A moment bootstrap for the t–J model on the honeycomb bilayer at n = 1/4

Spin-½ electrons move on an infinite two-dimensional lattice with sites A, B, C and D in each cell, and the operators c are projected so that no site is doubly occupied. Each cell's bonds, with the far end's cell offset in brackets, are of two types:
  α: A–B, C–D, B–A(1,0), D–C(1,0), B–A(0,1), D–C(0,1), with t = 1, J = 0.3
  β (between the layers): A–C, B–D, with t = 2, J = 1.2
Each site has four bonds.

  H = Σ_bonds [−t T_ij + J(S_i·S_j − (1/4) n_i n_j)],

with T_ij = Σ_σ (c†_iσ c_jσ + h.c.), n_i = n_i↑ + n_i↓ and S_i the spin at i. There are n = 1/4 electrons per site, or 1 per cell, and e is the ground-state energy per site. Which families of operators raise the lower bound on e most?

Bounds on e are rounded outwards (lower ones down, upper ones up), and a tiny safety margin can shift even round values. Gaps and percentages come from the rounded bounds.

For any operators O_a, the matrix ⟨O_a† O_b⟩ is positive semidefinite. The expectation values (moments) of a ground state averaged over the symmetries of H obey this. So the least energy of all symmetric moments that do, and that have the given density, is a lower bound, which a sum of squares certifies. Sites are named by position, so B10 is site B of cell (1,0). The equation of motion
  [c↑(A11), H] = −[c↑(B01) + c↑(B10) + c↑(B11)] − 2 c↑(C11) − 0.075 [n(B01) + n(B10) + n(B11)] c↑(A11) + 0.15([S(B01) + S(B10) + S(B11)]·σ c(A11))↑ + 0.5 n(A11) [c↑(B01) + c↑(B10) + c↑(B11)] − (S(A11)·σ [c(B01) + c(B10) + c(B11)])↑ − 0.3 n(C11) c↑(A11) + 0.6(S(C11)·σ c(A11))↑ + n(A11) c↑(C11) − 2(S(A11)·σ c(C11))↑
suggests which O to try, with σ the Pauli matrices.

Positive density matrices on single bonds, kept throughout, give e ≥ −1.2501. At that optimum the amplitudes g = ⟨c†_i↑ c_j↑⟩ around a site have Σg² = 4 × 0.125² ≈ 0.063, within Pauli's limit ⟨n↑⟩(1 − ⟨n↑⟩) = 0.125 × 0.875 ≈ 0.109. Operators are taken from windows: those of radius 0 to 3, counted in bonds, around the sites A00 B00 C00 D00 A01 hold 5, 14, 31 and 52 sites. Taking as O every c_i and c†_i in the largest window gives −1.0689. That optimum has Σg² = 3 × 0.0895² + 0.1250² ≈ 0.040. The site is empty, spin up or spin down with probabilities 0.750, 0.125 and 0.125, and Cauchy–Schwarz limits Σg² to 0.750 × 0.125 ≈ 0.094. With windows of radius 0, 1, 2 and 3 this bound is −1.2501, −1.1111, −1.0793 and −1.0689.

Upper bounds come from trial states. Uncorrelated sites, filled at random, have energy −21/1280. A Fermi sea with one fixed spin direction on each site (a net spin of 0.12 per site) gives e ≤ −0.8936. Separate strips holding 7/8 of the bonds, in matrix-product states of bond dimension 120, give e ≤ −0.9019. A gap is the distance from a lower bound to −0.9019, relative to the energy −21/1280 + 0.9019 ≈ 0.8855 gained over the uncorrelated sites.

Each round now tries every remaining family and keeps the best. One-site operators fill the window of radius 2, and the others that of radius 1, which has 18 bonds. Here a pair i, j is a bond; a triple i, j, k is any three connected sites; l is two bonds from i; ñ_i = n_i − 2/3. Adjoints and all spin components are included. The 4-site ρ is the density matrix of the sites A00 B00 C00 D00. A ground state also has ⟨[H, O]⟩ = 0, which is tried for number-conserving O of low degree whose equation needs no new moments. Trials above a size limit were skipped. Each entry is the rise of the rounded lower bound, in percent of the distance 0.1670 from −1.0689 to the upper bound, and 0 stands for anything under 0.05.
family | new moments at first | round 1 | round 2 | round 3 | round 4
{n_i, S_i, c†_i c_j} | 194 | 9.0 | 4.2 | 2.0 | not tried
c_i c_j | 48 | 0 | 0 | 0 | not tried
ñ_i c_j | 153 | 17.1 | 4.4 | 3.5 | kept
S_i c_j | 221 | 36.2 | kept | kept | kept
ñ_i ñ_j c_k | 1101 | 8.0 | not tried | not tried | not tried
c_i c_l | 128 | 0 | 0 | 0 | not tried
S_i c_l | 524 | 8.3 | 8.6 | kept | kept
4-site ρ | 37 | 9.0 | 2.9 | 2.1 | 0.2
⟨[H, O]⟩ = 0 | 0 | no equations | no equations | no equations | 0
Most of what ñ_i c_j offered in round 1 is also supplied by S_i c_j. Most of what 4-site ρ offered in round 1 is also supplied by S_i c_j.

In the ladder each row adds to those above it. The last columns are some uncertified means at one optimum. Sums and limits use their unrounded values.
added | moments | largest matrix | seconds for this solve alone | lower bound | gap | T_ij on α | S_i·S_j on α | n_i n_j on α | T_ij on β | S_i·S_j on β | Σg² | its Cauchy–Schwarz limit
bonds only | 7 | 2 | <0.1 | −1.2501 | 39% | 0.500 | 0.000 | 0.000 | 0.500 | 0.000 | 0.063 | 0.094
c_i | 42 | 52 | <0.1 | −1.0689 | 19% | 0.358 | −0.053 | 0.071 | 0.500 | 0.000 | 0.040 | 0.094
S_i c_j | 263 | 88 | 0.5 | −1.0085 | 12% | 0.339 | −0.005 | 0.080 | 0.484 | −0.005 | 0.036 | 0.094
S_i c_l | 1125 | 144 | 5 | −0.9942 | 10% | 0.334 | −0.011 | 0.078 | 0.471 | −0.010 | 0.035 | 0.094
ñ_i c_j | 1558 | 180 | 9 | −0.9884 | 9.8% | 0.334 | −0.010 | 0.040 | 0.471 | −0.009 | 0.035 | 0.094
4-site ρ | 1571 | 180 | 8 | −0.9881 | 9.7% | 0.333 | −0.011 | 0.040 | 0.471 | −0.009 | 0.035 | 0.094

From the bound −0.9881 after round 4, leaving out c_i costs 0.0704; S_i c_j costs 0.0181; S_i c_l costs 0.0123; ñ_i c_j costs 0.0026; 4-site ρ costs 0.0003.

The gap 0.0862 of the best bound splits among the terms of H by the difference of their uncertified means:
term | coefficient per site | mean in the bound | in the best trial state | part of the gap
T_ij on α bonds | −1.5 | 0.333 | 0.278 | 0.083
T_ij on β bonds | −1 | 0.471 | 0.464 | 0.007
S_i·S_j on β bonds | 0.6 | −0.009 | −0.013 | −0.002
Three smaller terms, not listed, make up −0.002.

Result: −0.9881 ≤ e ≤ −0.9019, a gap of 9.7%.